Density-matrix conditions for 1,8-naphthyridine in the Pariser–Parr–Pople model

The molecule is C₈H₆N₂, with the SMILES c1cnc2ncccc2c1. Its 10 heavy atoms, numbered in that order, have one π orbital each, and the 11 bonds are 1–2–…–10, 1–10 and 4–9. The Hamiltonian is H = −t Σ hᵢⱼ + Σ εᵢnᵢ + U Σ nᵢ↑nᵢ↓ + Σ Vᵢⱼ(nᵢ − 1)(nⱼ − 1), where hᵢⱼ = Σσ (c†ᵢσ cⱼσ + h.c.) hops along a bond. Here t = 2.4 eV and U = 11.26 eV. The site energy εᵢ is −2 eV on nitrogens 3 and 5, and 0 elsewhere. The geometry is idealized as flat, with bonds of 1.4 Å and regular rings. The last sum has each pair of atoms once. At r Å apart, Vᵢⱼ is Ohno's form U/√(1 + (Ur/14.4)²) rounded to 0.01 eV, which at the shortest distances gives 7.59 eV at 1.40 Å, 5.25 eV at 2.425 Å and 4.68 eV at 2.80 Å.

We bound E₀, the lowest energy of this finite lattice model with 10 π electrons and any spin, by minimizing ⟨H⟩ under conditions that every two-electron density matrix obeys. The dual solutions are verified in interval arithmetic.

Bounds are rounded outwards (lower ones down, upper ones up). Gaps, gains and their percentages come from the printed numbers.

The Hückel levels are −6.057, −4.352, −3.725, −2.400, −2.260, 0.912, 2.400, 2.512, 3.699 and 5.270 eV, so 10 free electrons close a shell below a gap of 3.172 eV. The best determinant found gives E₀ ≤ −27.172 eV and a Lanczos vector of spin 0 over 63,504 determinants gives E₀ ≤ −28.454 eV, a correlation energy of 1.282 eV.

Averaged over spin rotations and the symmetry (1↔7, 2↔6, 3↔5, 8↔10), the one- and two-electron density matrices have 1358 distinct entries, which fix ⟨H⟩ and are tied by ⟨Σnᵢ⟩ = 10 and ⟨c†c(Σnᵢ − 10)⟩ = 0. Condition D asks for ⟨A†A⟩ ≥ 0 for every combination A of products cc, which gives blocks of 55 singlet and 45 triplet pairs. Alone, it lets all 45 electron pairs take the ground state of two electrons with the one-body terms divided by 9, after the products of charges are expanded. That energy is at least −7.5793 eV for a singlet and −7.5773 eV for a triplet, so E₀ ≥ 231.49 + 45×(−7.5793) = −109.5785 eV. This puts 4.87 electrons in one orbital.

Q does the same for c†c†, and G for c†c less a constant, with 100 charge and 100 spin operators. T1 and T2 ask for ⟨A†A + AA†⟩ ≥ 0 with A made of ccc or of c†cc, in which three-electron terms cancel. Here their terms lie on at most two atoms or on one of the 14 connected triples. Symmetry splits the blocks further.

conditions | largest block | seconds | E₀ ≥ | gap/correlation energy
DQ | 31 | 2.2 | −60.261 | 2481%
DG | 52 | 6.8 | −28.837 | 30%
DQG | 52 | 7.4 | −28.781 | 26%
DQG + T1 | 60 | 9.4 | −28.729 | 21%
DQG + T2 terms within a bond | 52 | 8.1 | −28.781 | 26%
DQG + T2 terms on any two atoms | 144 | 12 | −28.725 | 21%
DQG + T1 + T2 | 186 | 22 | −28.651 | 15%

The optima found violate the missing conditions by these lowest eigenvalues, for A with a unit vector of coefficients over distinct products of spin orbitals.

optimum | Q (singlet, triplet) | G (charge, spin) | T1 (spin ½, 3/2) | T2 (spin ½, 3/2)
D | −3.6, −3.6 | −18, −20 | −3.5, −1.3 | −11, −9.6
DQ | imposed | −4.0, −2.6 | −0.50, −0.50 | −4.0, −1.3
DG | −0.026, −0.0057 | imposed | −0.012, ≥ 0 | −0.012, −0.0058
DQG | imposed | imposed | −0.0041, ≥ 0 | −0.0055, −0.0055
DQG + T1 | imposed | imposed | imposed | −0.0041, −0.0044

A most violated T2 operator at the DQG optimum has 0%, 77% and 23% of its weight on one, two and three atoms. Of the 0.130 eV that T1 and T2 gain together, T1 alone brings 40% and T2 within bonds 0%. Taking one block out of DQG lowers its unrounded bound (in eV) by 27.280 for G's charge block, 0.401 for G's spin block, 0.046 for Q's singlets, 0.044 for D's singlets, 0.011 for D's triplets and 0.005 for Q's triplets. Some of the uncertified optimal moments compare with the symmetry-averaged trial state's as follows.

moment | DQ | DQG | all five | trial state
⟨n₁⟩ | 1.000 | 1.036 | 1.036 | 1.039
⟨n₂⟩ | 1.000 | 0.858 | 0.857 | 0.853
⟨n₃⟩ | 1.000 | 1.224 | 1.223 | 1.226
⟨n₄⟩ | 1.000 | 0.841 | 0.842 | 0.839
⟨n₈⟩ | 1.000 | 0.940 | 0.942 | 0.939
⟨n₁↑n₁↓⟩ | 0.000 | 0.209 | 0.214 | 0.221
⟨n₂↑n₂↓⟩ | 0.000 | 0.127 | 0.133 | 0.137
⟨n₃↑n₃↓⟩ | 0.000 | 0.318 | 0.324 | 0.331
⟨n₄↑n₄↓⟩ | 0.000 | 0.131 | 0.142 | 0.147
⟨n₈↑n₈↓⟩ | 0.000 | 0.157 | 0.165 | 0.168
⟨h₁₂⟩ | 0.000 | 1.134 | 1.129 | 1.133
⟨h₁,₁₀⟩ | 0.000 | 1.395 | 1.405 | 1.424
⟨h₂₃⟩ | 0.000 | 1.365 | 1.376 | 1.393
⟨h₃₄⟩ | 0.000 | 1.026 | 1.027 | 1.018
⟨h₄₉⟩ | 0.000 | 1.024 | 1.047 | 1.064
⟨S₁·S₂⟩ | 0.000 | −0.191 | −0.179 | −0.172
⟨S₁·S₁₀⟩ | 0.000 | −0.281 | −0.278 | −0.275
⟨S₂·S₃⟩ | 0.000 | −0.264 | −0.261 | −0.257
⟨S₃·S₄⟩ | 0.000 | −0.161 | −0.147 | −0.136
natural occupation 4 | 1.000 | 1.927 | 1.926 | 1.938
natural occupation 5 | 1.000 | 1.906 | 1.904 | 1.922
natural occupation 6 | 1.000 | 0.100 | 0.103 | 0.084
natural occupation 7 | 1.000 | 0.065 | 0.065 | 0.055

As the electron number N varies, the first three rungs give these lower bounds.

N | best determinant | trial spin | E₀ ≤ | DQ | DG | DQG | last gap/correlation energy
8 | −22.877 | 0 | −24.046 | −43.053 | −24.941 | −24.744 | 60%
9 | −27.751 | 1/2 | −28.977 | −55.361 | −29.850 | −29.663 | 56%
10 | −27.172 | 0 | −28.454 | −60.261 | −28.837 | −28.781 | 26%
11 | −18.062 | 1/2 | −19.155 | −44.473 | −20.016 | −19.705 | 50%
12 | −3.138 | 0 | −4.424 | −21.722 | −5.159 | −4.775 | 27%